Cutting planes from counting electrons and coupling spins: 6 electrons in 7 orbitals of NaN at 2.01 Å

NaN, with its nuclei 2.01 Å apart along z. We keep 6 electrons in 7 localized ROHF/cc-pVTZ orbitals of the triplet, and freeze the other 12. Filled in the mean field: 1 = s(N), 2 = pz(N). Half filled: 3 = px(N), 4 = py(N). Empty: 5 = sp(Na), 6 = py(Na), 7 = sp′(Na).

H = Σ h_pq E_pq + ½ Σ (pq|rs)(E_pq E_rs − δ_qr E_ps), where E_pq = a_p†a_q + b_p†b_q, and a and b annihilate up and down electrons. Our bounds are for this finite model, defined by these rounded integrals, with h_pq = h_qp, (pq|rs) = (qp|rs) = (rs|pq) and all others zero. Repulsion integrals under 5 were replaced by their mean field. All energies are in millihartree.
h11 = −3647, h22 = −2970, h33 = −3072, h44 = −3072, h55 = −983, h66 = −985, h77 = −1345, h12 = −31, h15 = 70, h17 = 368, h25 = −400, h27 = −149, h46 = 310, h57 = −209
(11|11) = 660, (11|22) = 590, (11|33) = 618, (11|44) = 618, (11|55) = 172, (11|66) = 181, (11|77) = 267, (22|22) = 573, (22|33) = 540, (22|44) = 540, (22|55) = 173, (22|66) = 177, (22|77) = 254, (33|33) = 626, (33|44) = 564, (33|55) = 167, (33|66) = 176, (33|77) = 260, (44|44) = 626, (44|55) = 167, (44|66) = 182, (44|77) = 260, (55|55) = 223, (55|66) = 169, (55|77) = 154, (66|66) = 170, (66|77) = 158, (77|77) = 190
(12|12) = 118, (13|13) = 124, (14|14) = 124, (15|15) = 7, (16|16) = 5, (17|17) = 25, (23|23) = 29, (24|24) = 29, (25|25) = 22, (27|27) = 14, (34|34) = 31, (37|37) = 11, (46|46) = 16, (47|47) = 11, (56|56) = 26, (57|57) = 11, (67|67) = 19
(11|15) = −18, (11|17) = −89, (11|25) = 92, (11|27) = 36, (11|46) = −75, (11|57) = 40, (22|12) = 18, (22|15) = −9, (22|17) = −70, (22|25) = 86, (22|27) = 31, (22|46) = −61, (22|57) = 36, (33|12) = 6, (33|15) = −14, (33|17) = −78, (33|25) = 81, (33|27) = 29, (33|46) = −65, (33|57) = 37, (44|12) = 6, (44|15) = −14, (44|17) = −78, (44|25) = 81, (44|27) = 29, (44|46) = −75, (44|57) = 37, (55|12) = −16, (55|17) = −5, (55|25) = −8, (55|27) = −7, (66|12) = −11, (66|27) = −7, (66|57) = 14, (77|12) = −15, (77|15) = −5, (77|17) = −13, (77|25) = 17, (77|46) = −11, (77|57) = 20
(12|15) = 26, (12|17) = 11, (12|25) = 6, (12|27) = −7, (12|46) = −7, (12|57) = −10, (13|37) = −12, (14|16) = −21, (14|26) = −7, (14|47) = −12, (14|56) = 7, (14|67) = 19, (15|17) = 7, (15|27) = −5, (16|47) = 5, (17|25) = −18, (17|27) = −12, (17|46) = 17, (17|57) = −5, (23|35) = 6, (24|45) = 6, (25|27) = 11, (25|46) = −15, (25|57) = 5, (26|56) = −6, (26|67) = −6, (27|46) = −8, (34|36) = −5, (47|67) = 6, (56|67) = 12

How far can a lower bound on the energy E of the lowest triplet be raised by linear inequalities that can be derived by hand, with no new matrix conditions? The variational 2-RDM (two-electron reduced density matrix) lower bound, or bootstrap, is a semidefinite program. Its unknowns are the one- and two-body moments (expectation values), and it minimizes ⟨H⟩ under conditions that the true state meets. The moments that it finds, the minimizer, need not be those of any state. They can be taken real, and averaged over spin rotations and the changes of orbitals' signs that leave H unchanged. For an open shell, averaging over rotations makes the program smaller but the bound weaker. We start with the sum rules ⟨N⟩ = 6, ⟨E_pq N⟩ = 6⟨E_pq⟩ and ⟨S²⟩ = 2, and with ⟨O†O⟩ ≥ 0 for every O that removes two electrons (the P condition), adds two (Q) or moves one (G). At each step we try several further conditions, and keep the cheapest that gains at least three quarters as much as the best.

For orbital 1, say, n1 = E11, m1 = 2 − n1, q1 = n1 − 1, S1 is its spin, and z1, s1 and d1 project on zero, single and double occupation. A configuration lists the number of electrons in each orbital. The upper bound comes from a truncated configuration-interaction (CI) trial state, here CISD (up to two electrons moved from 2211000), at −11170.331. Its main configurations, with their weights rounded down, are 2211000 95.9%, 2111100 2.6%, 2011200 0.27%, 2111001 0.20%, 2011101 0.17%, 2110110 0.13%. We build several such states with the help of full CI, which is affordable here, and pick one with a small error. Full CI also guides the search, by showing how much is left to gain. Numbers are computed in floating point unless they are called proved. Proved bounds are rounded outwards. Unproved energies and gains can be off by 1 in their last digit, as we round them so that they add up. Working uses the printed numbers, an expectation value given without working uses the unrounded moments, and a 0 may be a small number rounded.

Step 1. P, Q and G give −11173.644, which leaves a gap of 3.313. We show a few of the moments, rounded, in units of 10⁻⁴. We mostly pick ones that differ a lot from the trial state's, or that a test below depends on.
moment | meaning | trial state | minimizer
d5 | sp(Na) doubly occupied | 27 | 41
m2 | holes in pz(N) | 427 | 789
q3 | excess electrons in px(N) | 0 | 23
q4 | excess electrons in py(N) | −18 | 168
z1 | s(N) empty | 6 | 28
m2n5 | holes in pz(N) times electrons in sp(Na) | 438 | 645
E52 | an electron from pz(N) to sp(Na) | −1367 | −1533
Against the trial state, the minimizer changes the terms of H that move no electrons by +7.82. Among the others, it saves most on moving an electron from pz(N) to sp(Na) (−2.11), then an electron from py(N) to py(Na) (−1.86), then an electron from s(N) to sp′(Na) (−1.51).

To find the numbered tests, we scan thousands of simple inequalities at the minimizer, and pick a few that it breaks, favouring short ones with a large estimated gain.

(1) X = m2 − n5, or 2 less the electrons in pz(N) and sp(Na), takes integer values, so X² ≥ X.
⟨X⟩ = ⟨m2 − n5⟩ = 789 − 436 = 353
⟨X²⟩ = ⟨m2 + n5 + 2 z2 + 2 d5 − 2 m2n5⟩ = 789 + 436 + 2(93) + 2(41) − 2(645) = 203
⟨½X(X − 1)⟩ = ½(203) − ½(353) = −75, which is impossible. The trial state gives 8.1.

(2) W = 2 S1·S7 + S1·S2 vanishes unless s(N) has an unpaired electron. If only orbital 7 has one too, W ≥ −3/2, and if only 2 has, W ≥ −¾. If both have, W is ¾ in the quartet and −¾ ± ½√3 in the doublets. So, rounding down, W ≥ −(13/8) s1.
⟨(13/8) s1 + 2 S1·S7 + S1·S2⟩ = (13/8)(13) + 2(−13) + (−12) ≈ −16.9, which is impossible. The trial state gives 33. Mixing in 16.9/49.9 ≈ 34% of the trial state would repair it, so alone it can close at most that much of the gap.

(3) An orbital that is empty or doubly occupied acts as a spin ½ (Anderson's pseudospin), which adding a pair flips. W = ¼[(n1 − 1)(n3 − 1) − (E13² + E31²)] is a product of the pseudospins of s(N) and px(N). It is ¼ or −¾ if neither is singly occupied, and otherwise 0. So W ≤ ¼(1 − s3).
⟨¼(1 − s3) − W⟩ = ⟨¼ − ¼ q3 − ¼ s3 + ¼ m1q3 + ½ E31²⟩ = 2500 − ¼(23) − ¼(9969) + ¼(−6) + ½(−7) = −3, which is impossible. The trial state gives 0.

A condition's cost is its number of Lagrange multipliers: one for an equation or inequality, and r(r + 1)/2 for each spin block with r rows, which makes 3724 for P, Q and G. Its gain is the rise in the bound when we add it and solve again.
condition | cost | gain
(1) alone | 1 | 0.131
(2) alone | 1 | 0.058
(3) alone | 1 | 0.009
(1), (2) and (3) | 3 | 0.202
(1) for every choice of orbitals | 21 | 0.141
(3) for every choice of orbitals | 42 | 0.043
(2) for every choice of orbitals | 210 | 0.058
We keep (1), (2) and (3), and the gap falls to 3.111.

Step 2.
moment | meaning | trial state | minimizer
m2 | holes in pz(N) | 427 | 697
q4 | excess electrons in py(N) | −18 | 116
z2 | pz(N) empty | 51 | 122
S2·S3 | spin correlation of pz(N) and px(N) | 65 | 152
E52 | an electron from pz(N) to sp(Na) | −1367 | −1500

(4) The spin of px(N) can couple to pz(N) only while that holds one electron, and S2·S3 is −¾ in a singlet and ¼ in a triplet. So S2·S3 ≤ ¼ s2.
⟨¼ s2 − S2·S3⟩ = ¼(453) − 152 ≈ −39, which is impossible. The trial state gives 16.5. So alone it can close at most 39/55.5 ≈ 70% of the gap.

(5) W = ¼[(n1 − 1)(n4 − 1) − (E14² + E41²)] is a product of the pseudospins of s(N) and py(N). It is ¼ or −¾ if neither is singly occupied, and otherwise 0. So W ≤ ¼(1 − s4).
⟨¼(1 − s4) − W⟩ = ⟨¼ − ¼ q4 − ¼ s4 + ¼ m1q4 + ½ E41²⟩ = 2500 − ¼(116) − ¼(9854) + ¼(15) + ½(−35) = −6.25, which is impossible. The trial state gives 10.2. So alone it can close at most 6.25/16.45 ≈ 38% of the gap.

(6) X = q3 + q4 + n6, the electrons in px(N), py(N) and py(Na) less 2, takes integer values, so X² ≥ X.
⟨X⟩ = ⟨q3 + q4 + n6⟩ = 2 + 116 + 96 = 214
⟨X²⟩ = ⟨2 + n6 − s3 − s4 + 2 d6 + 2 q3q4 + 2 q3n6 + 2 q4n6⟩ = 20000 + 96 − 9998 − 9854 + 2(3) + 2(−4) + 2(2) + 2(−29) = 188
⟨½X(X − 1)⟩ = ½(188) − ½(214) = −13, which is impossible. The trial state gives 6.8. So alone it can close at most 13/19.8 ≈ 66% of the gap.

condition | cost | gain
(4) alone | 1 | 0.089
(5) alone | 1 | 0.037
(6) alone | 1 | 0.012
(6) for every choice of orbitals | 35 | 0.016
(4) for every choice of orbitals | 42 | 0.101
(5) for every choice of orbitals | 42 | 0.037
We keep (4) alone, and the gap falls to 3.022.

Step 3.
moment | meaning | trial state | minimizer
m2 | holes in pz(N) | 427 | 716
q4 | excess electrons in py(N) | −18 | 132
z1 | s(N) empty | 6 | 29
S1·S3 | spin correlation of s(N) and px(N) | 1 | 8
E52 | an electron from pz(N) to sp(Na) | −1367 | −1380

(7) W = S1·S7 − 3 S1·S3 vanishes unless s(N) has an unpaired electron. If only orbital 7 has one too, W ≥ −¾, and if only 3 has, W ≥ −¾. If both have, W is −½ in the quartet and ½ ± ½√13 in the doublets. So, rounding down, W ≥ −(11/8) s1.
⟨(11/8) s1 + S1·S7 − 3 S1·S3⟩ = (11/8)(16) + (−10) − 3(8) = −12, which is impossible. The trial state gives 36. So alone it can close at most 12/48 ≈ 25% of the gap.

A triangle inequality says that the probabilities of an occupation pattern on three spin orbitals and of its opposite have a nonnegative sum.
condition | cost | gain
(7) alone | 1 | 0.011
(5) alone | 1 | 0.052
(5) for every choice of orbitals | 42 | 0.052
(7) for every choice of orbitals | 210 | 0.011
all triangle inequalities | 728 | 0.000
We keep (5) alone, and the gap falls to 2.970.

In one more step we solve with 5 conditions, but the one that we would keep narrows the gap by under 1%. We stop without it.

Erdahl's T1 condition is ⟨O†O + OO†⟩ ≥ 0 for any sum O of products of three annihilators. The three-body terms cancel. T2 is like T1, but for products of a creator followed by two annihilators. T2′ extends T2 by letting each of its two squares add its own single annihilators, on any of the same orbitals, to O.
These three additions cost 5, and close 10% of the gap. Leaving out each addition in turn would lose 0.277, 0.104 and 0.052. For comparison, P, Q and G would leave 1.681 with all of T1 at a cost of 6958, or 0.808 with all of T2′ at a cost of 74781. On top of all of T2′, our inequalities would add next to nothing.

For the member of the multiplet with Sz = S, which S₊ annihilates, instead of the average over rotations, P, Q and G alone would cost 10675 and leave an energy gap of 0.741.

For the conditions that we kept, the Lagrange multipliers write H as a constant plus terms with nonnegative expectation values (a sum-of-squares certificate, too long to print). Rounding them and the trial state, checking in exact arithmetic and rounding the result outwards proves −11173.302 ≤ E ≤ −11170.330.
Evaluating the certificate in the trial state shows where the remaining gap is, rounded so as to add up: 0.574 in P, 0.324 in Q, 1.609 in G, 0.281 in (1), (2) and (3), 0.071 in (4) and 0.111 in (5). Full CI gives −11170.679, so 0.348 of the gap is the trial state's own error.